Two-electron density-matrix bounds for phosphaethene (H₂CPH), (8e, 7o)

The model geometry is planar Cs, with these bond lengths in Å: C–P 1.67; C–H1 1.09; C–H2 1.09; P–H3 1.43. Angles: H1–C–P 119°, H2–C–P 125°, H3–P–C 97°. Dihedral: H1–C–P–H3 180°. H is the Coulomb Hamiltonian of 8 electrons in the 7 natural orbitals of a ¹A′ CASSCF/cc-pVDZ solution, with 8 inner orbitals (7 a′, 1 a″) kept full. This finite model is defined by its integrals in double precision, and its lower bounds say nothing about the continuum.

Orbitals (Cs labels; main atomic weights):
1 (a′): on P; P 3s 72%, P 3p 16%
2 (a′): σ(C–H2); H2 1s 38%, C 2p 30%, C 2s 25%
3 (a′): σ(C–P); C 2p 45%, P 3p 41%
4 (a″): π(C–P); P 3p 50%, C 2p 49%
5 (a″): π*(C–P); C 2p 50%, P 3p 49%
6 (a′): σ*(C–P); P 3p 42%, C 2s 23%, C 2p 18%
7 (a′): σ*(C–H2); H2 1s 51%, C 2p 32%

The determinant Φ with occupations |2222000⟩ lies at −380.3080 hartree. E is H's lowest singlet eigenvalue, in millihartree (mEh) from there, and −E will be called the correlation energy. How closely does each positivity condition bound E, and what does it forbid?

Energy bounds are rounded outwards (lower ones down, upper ones up). The gaps and percentages that follow come from the printed numbers, and are rounded down where marked ≥.

⟨H⟩ is linear in the one- and two-electron density matrices (the moments), so its minimum under conditions that every state obeys is a lower bound, here certified in interval arithmetic. The minimizing moments are called the optimum. With annihilators a, occupations n = a†a and their total N, ⟨B†B⟩ ≥ 0 for any linear combination B of monomials aa (D), a†a† (Q) or a†a (G). For aaa (T1) or a†aa (T2), the three-electron terms cancel in ⟨B†B + BB†⟩ ≥ 0. The moments are spin-invariant, and obey the sum rules ⟨X(N − 8)⟩ = ⟨XS_z⟩ = 0 for X = 1 or a†a. So the 8 electrons form 10 singlet and 18 triplet pairs, and the 6 holes 6 and 9. The 365 distinct moments fill blocks of these sizes.
operators | A′ | A″
D, Q, spin 0 | 18 | 10
D, Q, spin 1 | 11 | 10
G, spin 0 | 29 | 20
G, spin 1 | 29 | 20
T1, spin 1/2 | 60 | 52
T1, spin 3/2 | 15 | 20
T2, spin 1/2 | 185 | 158
T2, spin 3/2 | 75 | 72

H couples Φ by V = 123 mEh to a function with occupations |2220200⟩ that lies Δ = 494 above it, so those two alone reach about Δ/2 − √(V² + Δ²/4) = −29. Full CI (260 ¹A′ functions) gives a state Ψ with the leading weights |2222000⟩ 0.932, |2220200⟩ 0.036, |2211110⟩ 0.010, |2022002⟩ 0.0040, |2202020⟩ 0.0030, |2112002⟩ 0.0020 and occupations 1.996, 1.980, 1.975, 1.910, 0.093, 0.026, 0.020. Ψ proves E ≤ −79.394 and is numerically exact, so a lower bound's gap to that is its own slack. Among cheaper upper bounds, CISD (51 functions) gives −75.7, CISDT (134 functions) gives −76.1 and CISDTQ (222 functions) gives −79.347.

In the ladder, Pauli caps each spin orbital at one electron. An eigenvalue is the least value of a condition's mean square over B with coefficients of norm 1, and the last column has those below −10⁻⁵ of the next two conditions, at each optimum.
conditions | E ≥ | gap | gap over −E | seconds | eigenvalues
D | −4118 | 4038.606 | 5087% | 0.04 | Q −3.0, G −12
D+Pauli | −2636 | 2556.606 | 3220% | 0.03 | Q −1.0, G −4.5
DQ | −324 | 244.606 | 308% | 0.04 | G −0.85, T1 −0.20
DG | −94.10 | 14.706 | 19% | 0.07 | Q −0.036, T1 −0.032
DQG | −86.28 | 6.886 | 8.7% | 0.09 | T1 −0.0048, T2 −0.0075
DQG+T1 | −81.55 | 2.156 | 2.7% | 0.2 | T2 −0.0015
DQG+T2 | −79.633 | 0.239 | 0.30% | 1.2 | –
DQG+T1+T2 | −79.633 | 0.239 | 0.30% | 1.3 | –

D alone lets orbital 1 [on P] hold 3.94 electrons, and Pauli closes 37% of the D gap.

The D+Pauli optimum violates Q, for example on orbital 2 [σ(C–H2)]. For B = a†₂↑a†₂↓, B†B = (1−n₂↑)(1−n₂↓) = 1 − n₂↑ − n₂↓ + n₂↑n₂↓ has the mean 0.006 in Ψ, but −0.856 in that optimum. In all, Q closes 90% of the D+Pauli gap. Imposing this inequality alone gives E ≥ −2496, or 6.1% of the gain from Q.

The DQ optimum violates G, for example on orbitals 3 [σ(C–P)], 4 [π(C–P)], 5 [π*(C–P)] and 6 [σ*(C–P)]. Take B₁ = a†₅↑a₄↑, B₂ = a†₄↓a₅↓ and B₃ = a†₃↑a₆↑.
rounded mean of | Ψ | DQ
B₁†B₁ = n₄↑(1−n₅↑) = n₄↑ − n₄↑n₅↑ | 0.952 | 0.903
B₂†B₂ = (1−n₄↓)n₅↓ = n₅↓ − n₄↓n₅↓ | 0.043 | 0.086
B₃†B₃ = (1−n₃↑)n₆↑ = n₆↑ − n₃↑n₆↑ | 0.009 | 0.081
B₁†B₂ = a†₄↑a₅↑a†₄↓a₅↓ = a†₄↑a†₄↓a₅↓a₅↑ | −0.187 | −0.304
B₁†B₃ = a†₄↑a₅↑a†₃↑a₆↑ = −a†₃↑a†₄↑a₆↑a₅↑ | 0.039 | 0.254
B₂†B₃ = a†₅↓a₄↓a†₃↑a₆↑ = −a†₃↑a†₅↓a₆↑a₄↓ | −0.010 | 0.000
For B = B₁ + 2B₂ − 2B₃, the last column gives ⟨B†B⟩ = 0.903 + 4×0.086 + 4×0.081 − 4×0.304 − 4×0.254 − 8×0.000 = −0.661, against 0.336 in Ψ. In all, G closes 97% of the DQ gap. Imposing this 3×3 block alone gives E ≥ −309, or 6.3% of the gain from G. All of G on these 4 orbitals gives E ≥ −240.2, or 35% of that gain.

The DG optimum violates Q, for example on orbitals 1 [on P], 4 [π(C–P)] and 5 [π*(C–P)]. Take B₁ = a†₅↑a†₅↓, B₂ = a†₄↑a†₄↓ and B₃ = a†₁↑a†₁↓.
rounded mean of | Ψ | DG
B₁†B₁ = (1−n₅↑)(1−n₅↓) = 1 − n₅↑ − n₅↓ + n₅↑n₅↓ | 0.946 | 0.940
B₂†B₂ = (1−n₄↑)(1−n₄↓) = 1 − n₄↑ − n₄↓ + n₄↑n₄↓ | 0.037 | 0.051
B₃†B₃ = (1−n₁↑)(1−n₁↓) = 1 − n₁↑ − n₁↓ + n₁↑n₁↓ | 0.001 | 0.004
B₁†B₂ = a₅↓a₅↑a†₄↑a†₄↓ = a†₄↑a†₄↓a₅↓a₅↑ | −0.187 | −0.202
B₁†B₃ = a₅↓a₅↑a†₁↑a†₁↓ = a†₁↑a†₁↓a₅↓a₅↑ | −0.029 | −0.066
B₂†B₃ = a₄↓a₄↑a†₁↑a†₁↓ = a†₁↑a†₁↓a₄↓a₄↑ | 0.006 | −0.003
For B = B₁ + 3B₂ + 4B₃, the last column gives ⟨B†B⟩ = 0.940 + 9×0.051 + 16×0.004 − 6×0.202 − 8×0.066 − 24×0.003 = −0.349, against 0.085 in Ψ. In all, Q closes 53% of the DG gap. Imposing this 3×3 block alone gives E ≥ −93.11, or 13% of the gain from Q. All of Q on these 3 orbitals gives E ≥ −92.62, or 19% of that gain.

The DQG optimum violates T1, for example on orbitals 2 [σ(C–H2)], 3 [σ(C–P)], 6 [σ*(C–P)] and 7 [σ*(C–H2)]. Take B₁ = a₆↑a₃↓a₃↑ and B₂ = a₇↓a₃↑a₂↑ (braces are anticommutators).
rounded mean of | Ψ | DQG
{B₁†, B₁} = n₃↑n₃↓n₆↑ + (1−n₃↑)(1−n₃↓)(1−n₆↑) = 1 − n₃↑ − n₃↓ − n₆↑ + n₃↑n₃↓ + n₃↑n₆↑ + n₃↓n₆↑ | 0.0041 | 0.0029
{B₂†, B₂} = n₂↑n₃↑n₇↓ + (1−n₂↑)(1−n₃↑)(1−n₇↓) | 0.0017 | 0.0006
{B₁†, B₂} = −[n₃↑ + (1−n₃↑)]a†₃↓a†₆↑a₇↓a₂↑ = −a†₃↓a†₆↑a₇↓a₂↑ | −0.0011 | −0.0023
In the last column the cross term's size exceeds the Cauchy–Schwarz limit √(0.0029×0.0006) = 0.0013. For B = B₁ + B₂, ⟨B†B + BB†⟩ = 0.0029 + 0.0006 − 2×0.0023 = −0.0011, against 0.0036 in Ψ. In all, T1 closes 69% of the DQG gap. Imposing this 2×2 block alone gives E ≥ −86.26, or 0.4% of the gain from T1. All of T1 on these 4 orbitals gives E ≥ −85.42, or 18% of that gain.

The DQG optimum violates T2, for example on orbitals 2 [σ(C–H2)], 3 [σ(C–P)], 6 [σ*(C–P)] and 7 [σ*(C–H2)]. Take B₁ = a†₆↓a₇↑a₂↑ and B₂ = a†₂↓a₃↑a₂↑.
rounded mean of | Ψ | DQG
{B₁†, B₁} = n₂↑(1−n₆↓)n₇↑ + (1−n₂↑)n₆↓(1−n₇↑) = n₆↓ − n₂↑n₆↓ + n₂↑n₇↑ − n₆↓n₇↑ | 0.0034 | 0.0039
{B₂†, B₂} = n₂↑(1−n₂↓)n₃↑ + (1−n₂↑)n₂↓(1−n₃↑) | 0.0021 | 0.0003
{B₁†, B₂} = [n₂↑ + (1−n₂↑)]a†₂↓a†₇↑a₆↓a₃↑ = a†₂↓a†₇↑a₆↓a₃↑ | 0.0011 | 0.0023
In the last column the cross term's size exceeds the Cauchy–Schwarz limit √(0.0039×0.0003) = 0.0011. For B = B₁ − 2B₂, ⟨B†B + BB†⟩ = 0.0039 + 4×0.0003 − 4×0.0023 = −0.0041, against 0.0074 in Ψ. In all, T2 closes 97% of the DQG gap. Imposing this 2×2 block alone gives E ≥ −86.26, or 0.3% of the gain from T2. All of T2 on these 4 orbitals gives E ≥ −84.92, or 20% of that gain.

The DQG+T1 optimum violates T2, for example on orbitals 1 [on P], 4 [π(C–P)], 5 [π*(C–P)] and 6 [σ*(C–P)]. Take B₁ = a†₁↓a₆↑a₅↑ and B₂ = a†₁↓a₄↑a₁↑.
rounded mean of | Ψ | DQG+T1
{B₁†, B₁} = (1−n₁↓)n₅↑n₆↑ + n₁↓(1−n₅↑)(1−n₆↑) = n₁↓ − n₁↓n₅↑ − n₁↓n₆↑ + n₅↑n₆↑ | 0.94265 | 0.94127
{B₂†, B₂} = n₁↑(1−n₁↓)n₄↑ + (1−n₁↑)n₁↓(1−n₄↑) | 0.00049 | 0.00003
{B₁†, B₂} = [(1−n₁↓) + n₁↓]a†₅↑a†₆↑a₄↑a₁↑ = a†₅↑a†₆↑a₄↑a₁↑ | −0.01050 | −0.01114
In the last column the cross term's size exceeds the Cauchy–Schwarz limit √(0.94127×0.00003) = 0.00531. For B = B₁ + 55B₂, ⟨B†B + BB†⟩ = 0.94127 + 3025×0.00003 − 110×0.01114 = −0.19338, against 1.26990 in Ψ. In all, T2 closes 89% of the DQG+T1 gap. Imposing this 2×2 block alone gains next to nothing. All of T2 on these 4 orbitals gives E ≥ −81.50, or 2.6% of the gain from T2.

The optima's moments, here and above, are uncertified. In this selection, n with no arrow counts both spins, and S is an orbital's spin.
rounded mean of | Ψ | DQG+T1+T2 | DQG+T1 | DQG | DQ
n₁ | 1.996 | 1.996 | 1.995 | 1.993 | 1.968
n₂ | 1.980 | 1.980 | 1.979 | 1.977 | 1.857
n₃ | 1.975 | 1.975 | 1.972 | 1.973 | 1.836
n₄ | 1.910 | 1.910 | 1.908 | 1.900 | 1.829
n₅ | 0.093 | 0.093 | 0.097 | 0.105 | 0.194
n₆ | 0.026 | 0.027 | 0.028 | 0.029 | 0.172
n₇ | 0.020 | 0.020 | 0.020 | 0.023 | 0.144
a†₅↑a†₅↓a₄↓a₄↑ | −0.187 | −0.186 | −0.189 | −0.196 | −0.304
a†₇↑a†₇↓a₂↓a₂↑ | −0.065 | −0.065 | −0.064 | −0.070 | −0.113
a†₆↑a†₆↓a₃↓a₃↑ | −0.058 | −0.058 | −0.060 | −0.060 | −0.162
S₄·S₅ | −0.008 | −0.008 | −0.008 | −0.006 | −0.001
S₃·S₆ | −0.007 | −0.007 | −0.008 | −0.008 | −0.003

So −79.633 ≤ E ≤ −79.394. CISD provably holds at least 75.7/86.28 ≥ 87.7% of the correlation energy by DQG, and 75.7/79.633 ≥ 95.0% by DQG+T1+T2.